Bound states of a network with seven attractive vertices and four leads

The wires are AB, AD, CF, CH, DE, FG of length 1; BC, EH, EI, GI of length 2. Half-infinite leads start at A, F and G (two of them). A continuous ψ has the energy ∫ψ′² + Σαψ(vertex)², with α = −2 at B, D, F, G, H and I; α = −1 at C; α = 0 at A and E. Count the levels λ = −κ² below the continuum, and bound them.

Bounds on λ and κ are rounded outwards (lower ones down, upper ones up), and for the supersolution κ coth κℓ is rounded down and κ/sinh κℓ up. Percentages and factors come from the printed bounds, and are rounded up.

For given vertex values, named after the vertices, the least energy is approached with ψ linear on the wires and nearly constant on the leads:

2A² − B²/2 + 3C²/2 + 2E² − G²/2 − H²/2 − I² − 2AB − 2AD − BC − 2CF − 2CH − 2DE − EH − EI − 2FG − GI
= 2(A − B/2 − D/2)² − (B + C/2 + D/2)² − (1/4)(D − C + 4E)² − (1/2)(G + 2F + I)² + 2(F − C/2 + I/2)² − (1/2)(H + 2C + E)² + (7/2)(C + I/7)² + (13/2)(E − I/13)² − (101/91)I².

With five negative squares, there are exactly five negative levels.

Cutting every wire at its midpoint lowers all levels, and forcing ψ = 0 at a vertex's neighbours raises the lowest. Either way, each attractive vertex is left at the centre of a star, whose κ solves one equation.

vertex | cut star | pinned star
B, H | κ[tanh(κ/2) + tanh(κ)] = 2, κ ≤ 1.362 | κ[coth(κ) + coth(2κ)] = 2, κ ≥ 0.742
C | κ[2 tanh(κ/2) + tanh(κ)] = 1, κ ≤ 0.745 | unbound: Σ1/ℓ = 5/2 ≥ 1
D | κ[2 tanh(κ/2)] = 2, κ ≤ 1.544 | unbound: Σ1/ℓ = 2 ≥ 2
F | κ[1 + 2 tanh(κ/2)] = 2, κ ≤ 1.028 | unbound: Σ1/ℓ = 2 ≥ 2
G | κ[2 + tanh(κ/2) + tanh(κ)] = 2, κ ≤ 0.685 | κ[2 + coth(κ) + coth(2κ)] = 2, κ ≥ 0.224
I | κ[2 tanh(κ)] = 2, κ ≤ 1.2 | κ[2 coth(2κ)] = 2, κ ≥ 0.957

So −2.39 ≤ λ₁ ≤ −0.915.

For given vertex values, the least energy plus κ²∫ψ² is a quadratic form. Its matrix Q has the diagonal α + κ×(leads) + Σκ coth κℓ and the off-diagonals −κ/sinh κℓ. At κ = 1.08, (κ coth κℓ, κ/sinh κℓ) is (1.361, 0.830) for ℓ = 1; (1.109, 0.253) for ℓ = 2. Rounded down and applied to (18, 45, 23, 37, 14, 14, 7, 50, 25), Q gives

A: 3.802×18 − 0.830×(45 + 37) = 0.376
B: 0.470×45 − 0.830×18 − 0.253×23 = 0.391
C: 2.831×23 − 0.253×45 − 0.830×(14 + 50) = 0.608
D: 0.722×37 − 0.830×(18 + 14) = 0.154
E: 3.579×14 − 0.830×37 − 0.253×(50 + 25) = 0.421
F: 1.802×14 − 0.830×(23 + 7) = 0.328
G: 2.630×7 − 0.830×14 − 0.253×25 = 0.465
H: 0.470×50 − 0.830×23 − 0.253×14 = 0.868
I: 0.218×25 − 0.253×(14 + 7) = 0.137

Such a positive vector with no negative row (a supersolution) makes Q positive semidefinite, so λ₁ ≥ −1.1664. In general Q has one negative pivot for each level below −κ². Take the pivots from A to I.

At κ = 1.073 they are 3.79, 0.278, 2.58, 0.401, 1.84, 1.51, 2.15, 0.042, 0.0090, and at 1.072 the negative one is I's −0.015, so −1.1514 ≤ λ₁ ≤ −1.1491.
At κ = 0.986 they are 3.60, 0.127, 2.02, −0.019, 41.4, 1.39, 1.77, 0.211, 0.00071, and at 0.985 the negative ones are D's −0.030 and I's −0.0015, so −0.9722 ≤ λ₂ ≤ −0.9702.
At κ = 0.945 they are 3.51, 0.057, 1.05, −1.59, 3.73, 1.24, 1.56, 0.00045, −0.136, and at 0.944 the negative ones are D's −1.8, H's −0.0032 and I's −0.085, so −0.8931 ≤ λ₃ ≤ −0.8911.
At κ = 0.745 they are 3.10, −0.266, 2.65, 0.312, 0.155, −0.101, 9.76, −0.142, 0.101, and at 0.744 the negative ones are B's −0.27, F's −0.23, H's −0.17 and I's −0.051, so −0.5551 ≤ λ₄ ≤ −0.5535.
At κ = 0.573 they are 2.79, −0.513, 2.24, 0.065, −11.2, 0.426, −1.15, −0.311, 0.0077, and at 0.572 the negative ones are B's −0.51, E's −11, G's −1.2, H's −0.32 and I's −0.0073, so −0.3284 ≤ λ₅ ≤ −0.3271.

Against those upper bounds, κ² of the deepest cut stars overstates the binding energies by at most a factor of 2.1, 92%, a factor of 2.1, a factor of 2.7 and a factor of 3.3, and the supersolution, with κ set just above the numerical ground state's, overstates the first by at most 1.6%.

With R the inverse of the zero-energy form's matrix, changing one α by −1/Rᵥᵥ makes that form singular, and a level passes through zero.

vertex | α | Rᵥᵥ | the count becomes
A | 0 | 15/101 | 6 for α < −101/15 ≈ −6.73
B | −2 | −119/101 | 4 for α ≥ −137/119 ≈ −1.15
C | −1 | 27/101 | 6 for α < −128/27 ≈ −4.74
D | −2 | −145/101 | 4 for α ≥ −189/145 ≈ −1.30
E | 0 | 15/101 | 6 for α < −101/15 ≈ −6.73
F | −2 | 28/101 | 6 for α < −157/28 ≈ −5.61
G | −2 | 27/101 | 6 for α < −155/27 ≈ −5.74
H | −2 | −75/101 | 4 for α ≥ −49/75 ≈ −0.653
I | −2 | −91/101 | 4 for α ≥ −81/91 ≈ −0.890